Free energy of a lattice gas with plaquette interactions

Each site of the infinite square lattice is empty (0) or occupied (1). Every 2×2 block has Boltzmann weight 1 with no particle, one particle or four particles; 2 with three particles; and is otherwise forbidden. Bound κ = lim Z^(1/N), where Z sums these weights on a rectangle of N sites with free boundaries. The free energy per site is −kT ln κ.

Bounds are rounded outwards (lower ones down, upper ones up), and the gaps between them come from the printed numbers.

Let λₙ and μₙ be the growth factors of Z per row on an open strip and on a cylinder, with rows of n sites. Building Z column by column instead uses a matrix S that is symmetric, because the weights are mirror symmetric. Rayleigh's principle for S, with half of a strip as trial vector, gives κ^(n−m) ≥ λₙ/λₘ for odd m < n, and tr Sⁿ gives κⁿ ≤ μₙ for even n (Calkin–Wilf).

Each growth factor is the top eigenvalue of a transfer matrix T. Rows equivalent under spatial symmetry form one class, as do those joined by a slash, which continue alike. Entry (i, j) sums the weights of all rows of class j that can follow one of class i. Rows that are forbidden, or that nothing can follow, are left out.

Strip of 1, on 0, 1: T = [1 1; 1 1], so λ₁ = 2.
Strip of 2, on 00, 01, 11: T = [1 2 0; 1 0 2; 0 4 1] has the characteristic factor x² − x − 10, so λ₂ = (1 + √41)/2 ≈ 3.7016.
Cylinder of 2, joined both ways round, on 00, 01, 11: T = [1 2 0; 1 0 4; 0 8 1] has the characteristic factor x² − x − 34, so μ₂ = (1 + √137)/2 ≈ 6.3523.
Strip of 3, on 000, 001, 010/101, 011, 111: T = [1 2 2 0 0; 1 1 0 2 0; 1 0 0 0 4; 0 2 0 4 2; 0 0 8 4 1] maps (9, 9, 22, 26, 41) to (71, 70, 173, 204, 321), so 70/9 ≤ λ₃ ≤ 71/9. Numerically, λ₃ ≈ 7.8417.
Cylinder of 3, on 000, 001, 011, 111: T = [1 3 0 0; 1 0 0 0; 0 0 0 4; 0 0 12 1] has the characteristic factor x² − x − 48, so μ₃ = (1 + √193)/2 ≈ 7.4462.
Strip of 4, on 0000, 0001, 0010, 0011, 0101, 0110, 0111, 1001, 1011, 1111: T = [1 2 2 0 2 0 0 1 0 0; 1 1 1 2 0 0 0 0 2 0; 1 1 0 0 0 0 4 0 0 0; 0 2 0 0 0 4 2 2 0 0; 1 0 0 0 0 0 0 0 0 8; 0 0 0 8 0 0 0 0 0 4; 0 0 4 2 0 0 4 0 8 2; 1 0 0 4 0 0 0 0 0 0; 0 2 0 0 0 0 8 0 0 4; 0 0 0 0 16 4 4 0 8 1] maps (15, 16, 23, 25, 75, 49, 87, 7, 81, 153) to (250, 266, 379, 416, 1239, 812, 1444, 115, 1340, 2545), so 115/7 ≤ λ₄ ≤ 250/15. Numerically, λ₄ ≈ 16.585.
Cylinder of 4, on 0000, 0001, 0011, 0101, 0111, 1111: T = [1 4 0 2 0 0; 1 1 0 0 4 0; 0 0 8 0 0 0; 1 0 0 0 0 16; 0 4 0 0 16 4; 0 0 0 32 16 1] has the characteristic factor x⁵ − 19x⁴ − 547x³ + 9431x² − 6434x − 36992, so μ₄ ≈ 26.662.
Cylinder of 6, on 000000, 000001, 000011, 000101, 000111, 001001, 001011, 001111, 010101, 010111, 011011, 011111, 111111: T = [1 6 0 6 0 3 0 0 2 0 0 0 0; 1 3 0 1 4 0 0 0 0 4 0 0 0; 0 0 8 0 0 0 8 4 0 0 0 0 0; 1 1 0 0 0 0 0 0 0 0 0 16 0; 0 4 0 0 8 4 0 0 0 0 16 4 0; 1 0 0 0 8 0 0 0 0 0 0 0 0; 0 0 4 0 0 0 0 16 0 0 0 0 0; 0 0 4 0 0 0 32 8 0 0 0 0 0; 1 0 0 0 0 0 0 0 0 0 0 0 64; 0 4 0 0 0 0 0 0 0 0 0 64 16; 0 0 0 0 32 0 0 0 0 0 0 0 16; 0 0 0 16 4 0 0 0 0 64 0 48 4; 0 0 0 0 0 0 0 0 128 96 48 24 1], so μ₆ ≈ 118.61.

Each eigenvalue lies between a Rayleigh quotient and the largest ratio (Tv)ᵢ/vᵢ of a positive vector (Collatz–Wielandt), and what follows uses those enclosures unrounded, or the exact values. The table skips some odd n, takes the best m, and gives the least gap so far in ln κ over the estimated entropy, Δ ≈ 0.21 per site.
n | m | κ ≥ | κ ≤ | gap/Δ | time
2 | 1 | 1.8507 | 2.5204 | 147% | <0.01 s
3 | 1 | 1.9801 | – | 115% | <0.01 s
4 | 3 | 2.1150 | 2.2724 | 34% | <0.01 s
5 | 3 | 2.1591 | – | 24% | <0.01 s
6 | 3 | 2.1552 | 2.2167 | 13% | <0.01 s
8 | 5 | 2.1685 | 2.1964 | 6.1% | <0.01 s
10 | 5 | 2.1727 | 2.1877 | 3.3% | 0.02 s
12 | 5 | 2.1745 | 2.1834 | 1.9% | 0.05 s
14 | 7 | 2.1756 | 2.1812 | 1.2% | 0.2 s
15 | 13 | 2.1773 | – | 0.85% | 0.2 s
16 | 7 | 2.1762 | 2.1799 | 0.57% | 0.8 s

Parity matters here: λ₅/λ₄ = 2.204 exceeds κ and μ₃^(1/3) = 1.953 is below κ.

Altogether 2.1773 ≤ κ ≤ 2.1799, so 0.7780 ≤ ln κ ≤ 0.7793. With all weights raised to the powers 1 ∓ 0.1, μ₁₆ gives κ ≤ 2.0612 and κ ≤ 2.3092. As ln κ is convex in that power, chords to κ ≥ 2.1773 bound its slope, the mean log weight per site: 0.547 ≤ ⟨ln w⟩ ≤ 0.589. So the entropy has 0.189 ≤ ln κ − ⟨ln w⟩ ≤ 0.233.